Lehmann's bounds on three ¹Σ⁺ and two ³Σ⁺ levels of BeHe⁴⁺ at R = 0.3 bohr

Two electrons move in the continuum around fixed nuclei: Be and He are a distance R apart, where R = 0.3. In atomic units Ĥ = h₁ + h₂ + 1/r₁₂, with h = −∇²/2 − 4/r_Be − 2/r_He. Energies omit the nuclear repulsion, 8/0.3 ≈ 26.667. The point group is C∞v, of whose rotations about the z axis only multiples of 45° are used to sort the states. In each of the sectors ¹Σ⁺ (totally symmetric) and ³Σ⁺, the levels are E₀ ≤ E₁ ≤ …, with each multiplet counted once. Enclose the lowest few together.

Energy bounds are rounded outwards (lower ones and ρ down, upper ones up), and certified gaps are rounded up. Heights above E₀ and their percentages come from the printed bounds.

The states of h below −0.94 are counted by the eigenvalues above 1 of its Birman–Schwinger kernel. Expanding that in 1300 Sturmians, with a bound on the rest, shows that eigenvalue number 31 is at most 0.893, so there are only 30: 10×σ + 6×π + 3×δ + φ. Gaussian orbitals |i⟩ approximate those, and 5×σ + 3×π + δ more allow for correlation. Bounds on their residuals prove h ≥ Σ eᵢ|i⟩⟨i| − 0.94(1 − P), where P projects on all 43. These are the main ones used below, with their radius about the centre of charge, their mean inverse distance from each kind of centre (which shows where they sit) and their e:

orbital | √⟨r²⟩ | ⟨1/r_Be⟩ | ⟨1/r_He⟩ | e
1σ | 0.363 | 4.42 | 3.40 | −14.030
2σ | 0.838 | 1.71 | 1.85 | −4.906
3σ | 1.22 | 1.27 | 1.13 | −3.952
4σ | 2.1 | 0.72 | 0.76 | −2.111
5σ | 1.9 | 0.68 | 0.68 | −2.020
6σ | 2.6 | 0.60 | 0.55 | −1.833

Without repulsion a configuration has its bare energy, the sum of its e. A state with an electron outside P is only known to lie above −14.030 − 0.94 = −14.970, a ceiling on every bound from these orbitals. Bazley's projection restores part of the repulsion: by Cauchy–Schwarz, 1/r₁₂ is at least the operator that is (Q r₁₂ Q)⁻¹ on a set Q of configurations and 0 elsewhere, so that replacement lowers every level.

Alone in Q, a configuration is lifted by 1/⟨r₁₂⟩, which is less than its true ⟨1/r₁₂⟩, while the others stay at their bare energies. The lowest few are:

sector | configuration | bare | ⟨r₁₂⟩ | bare + 1/⟨r₁₂⟩ | ⟨1/r₁₂⟩
¹Σ⁺ | (1σ)² | −14.030 − 14.030 = −28.060 | 0.4613 | −25.89 | 2.91
¹Σ⁺ | 1σ 2σ | −14.030 − 4.906 = −18.936 | 0.7811 | −17.66 | 1.77
¹Σ⁺ | 1σ 3σ | −14.030 − 3.952 = −17.982 | 1.171 | −17.13 | 1.20
¹Σ⁺ | 1σ 4σ | −14.030 − 2.111 = −16.141 | 2.000 | −15.64 | 0.724
¹Σ⁺ | 1σ 5σ | −14.030 − 2.020 = −16.050 | 1.759 | −15.48 | 0.680
³Σ⁺ | 1σ 2σ | −14.030 − 4.906 = −18.936 | 0.8859 | −17.81 | 1.35
³Σ⁺ | 1σ 3σ | −14.030 − 3.952 = −17.982 | 1.192 | −17.14 | 0.982
³Σ⁺ | 1σ 4σ | −14.030 − 2.111 = −16.141 | 2.013 | −15.64 | 0.636
³Σ⁺ | 1σ 5σ | −14.030 − 2.020 = −16.050 | 1.761 | −15.48 | 0.672
³Σ⁺ | 1σ 6σ | −14.030 − 1.833 = −15.863 | 2.475 | −15.46 | 0.511

That projection supplies a ρ ≤ Eₙ. Take the lowest n Ritz functions ψ of K correlated Gaussians, with upper bounds λ and residuals r = (Ĥ − λ)ψ. If their matrix of (Ĥ − x)(Ĥ − ρ) has k negative eigenvalues, then at least k levels lie between x and ρ, so Eₙ₋ₖ > x. That is Lehmann's bound. Even with half its kinetic energy, h is certified to stay above −24. So with T the electrons' kinetic energy and any s > 0, Ĥ + c ≥ (T + s)/2 for c = 48 + s/2. Dividing the product by Ĥ + c gives a weighted bound, in which (ρ + c)μ takes the place of ‖r‖² when x is near λ, for a certified μ ≥ 2⟨r|(T + s)⁻¹|r⟩. For comparison, "one by one" estimates the gap from applying that to single functions from the top down, each taking as its ρ the better of the result for the level above and Bazley's bound on it.

¹Σ⁺ has 15·16/2 (σ⊗σ) + 9·10/2 (π⊗π) + 4·5/2 (δ⊗δ) + 1·2/2 (φ⊗φ) = 176 configurations. With Q made from the lowest orbitals:

orbitals | size of Q | E₀ ≥ | E₁ ≥ | E₂ ≥ | E₃ ≥
1 | 1 | −25.893 | −18.936 | −17.982 | −16.141
2 | 3 | −25.877 | −17.982 | −17.652 | −16.141
4 | 4 | −25.867 | −17.982 | −17.651 | −16.141
5 | 7 | −25.811 | −17.651 | −17.079 | −16.141
7 | 16 | −25.806 | −17.600 | −17.079 | −15.863
13 | 22 | −25.802 | −17.598 | −17.078 | −15.863
18 | 47 | −25.786 | −17.581 | −17.045 | −15.575
30 | 83 | −25.779 | −17.581 | −17.035 | −15.575
36 | 117 | −25.703 | −17.518 | −16.983 | −15.533
43 | 176 | −25.433 | −17.404 | −16.906 | −15.498

Take n = 3, ρ = −15.498, s = 10 and c = 53. In brackets is each Ritz value's gap to its weighted lower bound, with both rounded outwards:

K | λ₀ | λ₁ | λ₂ | seconds
12 | −25.161 (2.774) | −17.023 (9.935) | −16.659 (9.037) | 0.3
24 | −25.250 (0.250) | −17.278 (2.954) | −16.840 (1.963) | 0.5
48 | −25.271 (0.044) | −17.338 (0.339) | −16.869 (0.282) | 1.5
96 | −25.2758 (0.0034) | −17.344 (0.034) | −16.873 (0.027) | 4.1
192 | −25.27610 (0.00028) | −17.3453 (0.0033) | −16.8738 (0.0026) | 14
384 | −25.276126 (0.000026) | −17.34543 (0.00036) | −16.87384 (0.00028) | 51

At K = 384, the certified gaps compare with the estimates from the matrix's diagonal alone:

level | ‖r‖²/(ρ − λ) | unweighted gap | μ(ρ + c)/(ρ − λ) | weighted gap | one by one
E₀ | 1.72/9.778126 ≈ 0.18 | 0.18 | 6.41×10⁻⁶·37.502/9.778126 ≈ 2.5×10⁻⁵ | 0.000026 | 2.9×10⁻⁵
E₁ | 1.79/1.84743 ≈ 0.97 | 0.97 | 1.74×10⁻⁵·37.502/1.84743 ≈ 0.00035 | 0.00036 | 0.0013
E₂ | 1.75/1.37584 ≈ 1.3 | 1.3 | 1.00×10⁻⁵·37.502/1.37584 ≈ 0.00027 | 0.00028 | 0.00027

level | leading configurations (uncertified) | best enclosure | height above E₀
E₀ | (1σ)² 99% | [−25.276152, −25.276126] | —
E₁ | 1σ 2σ 94% | [−17.34579, −17.34543] | [7.930336, 7.930722] (±0.0024%)
E₂ | 1σ 3σ 95% | [−16.87412, −16.87384] | [8.402006, 8.402312] (±0.0018%)

³Σ⁺ has 15·14/2 (σ⊗σ) + 9·8/2 (π⊗π) + 4·3/2 (δ⊗δ) = 147 configurations. With Q made from the lowest orbitals:

orbitals | size of Q | E₀ ≥ | E₁ ≥ | E₂ ≥
2 | 1 | −17.982 | −17.808 | −16.141
5 | 3 | −17.794 | −17.141 | −16.141
7 | 10 | −17.763 | −17.139 | −15.863
13 | 13 | −17.761 | −17.137 | −15.863
18 | 34 | −17.750 | −17.114 | −15.600
30 | 63 | −17.749 | −17.106 | −15.599
36 | 93 | −17.708 | −17.071 | −15.568
43 | 147 | −17.653 | −17.045 | −15.552

Take n = 2, ρ = −15.552, s = 10 and c = 53. In brackets is each Ritz value's gap to its weighted lower bound, with both rounded outwards:

K | λ₀ | λ₁ | seconds
8 | −17.315 (9.156) | −16.826 (8.814) | 0.2
16 | −17.566 (2.707) | −16.988 (2.505) | 0.4
32 | −17.625 (0.525) | −17.031 (0.316) | 0.8
64 | −17.636 (0.049) | −17.0366 (0.0384) | 1.9
128 | −17.6377 (0.0036) | −17.0371 (0.0029) | 6.0
256 | −17.63784 (0.00051) | −17.03722 (0.00033) | 20

At K = 256, the certified gaps compare with the estimates from the matrix's diagonal alone:

level | ‖r‖²/(ρ − λ) | unweighted gap | μ(ρ + c)/(ρ − λ) | weighted gap | one by one
E₀ | 1.82/2.08584 ≈ 0.87 | 0.88 | 2.77×10⁻⁵·37.448/2.08584 ≈ 0.00050 | 0.00051 | 0.0017
E₁ | 1.82/1.48522 ≈ 1.2 | 1.3 | 1.26×10⁻⁵·37.448/1.48522 ≈ 0.00032 | 0.00033 | 0.00032

level | leading configurations (uncertified) | best enclosure | height above E₀
E₀ | 1σ 2σ 98% | [−17.63835, −17.63784] | —
E₁ | 1σ 3σ 98% | [−17.03755, −17.03722] | [0.60029, 0.60113] (±0.070%)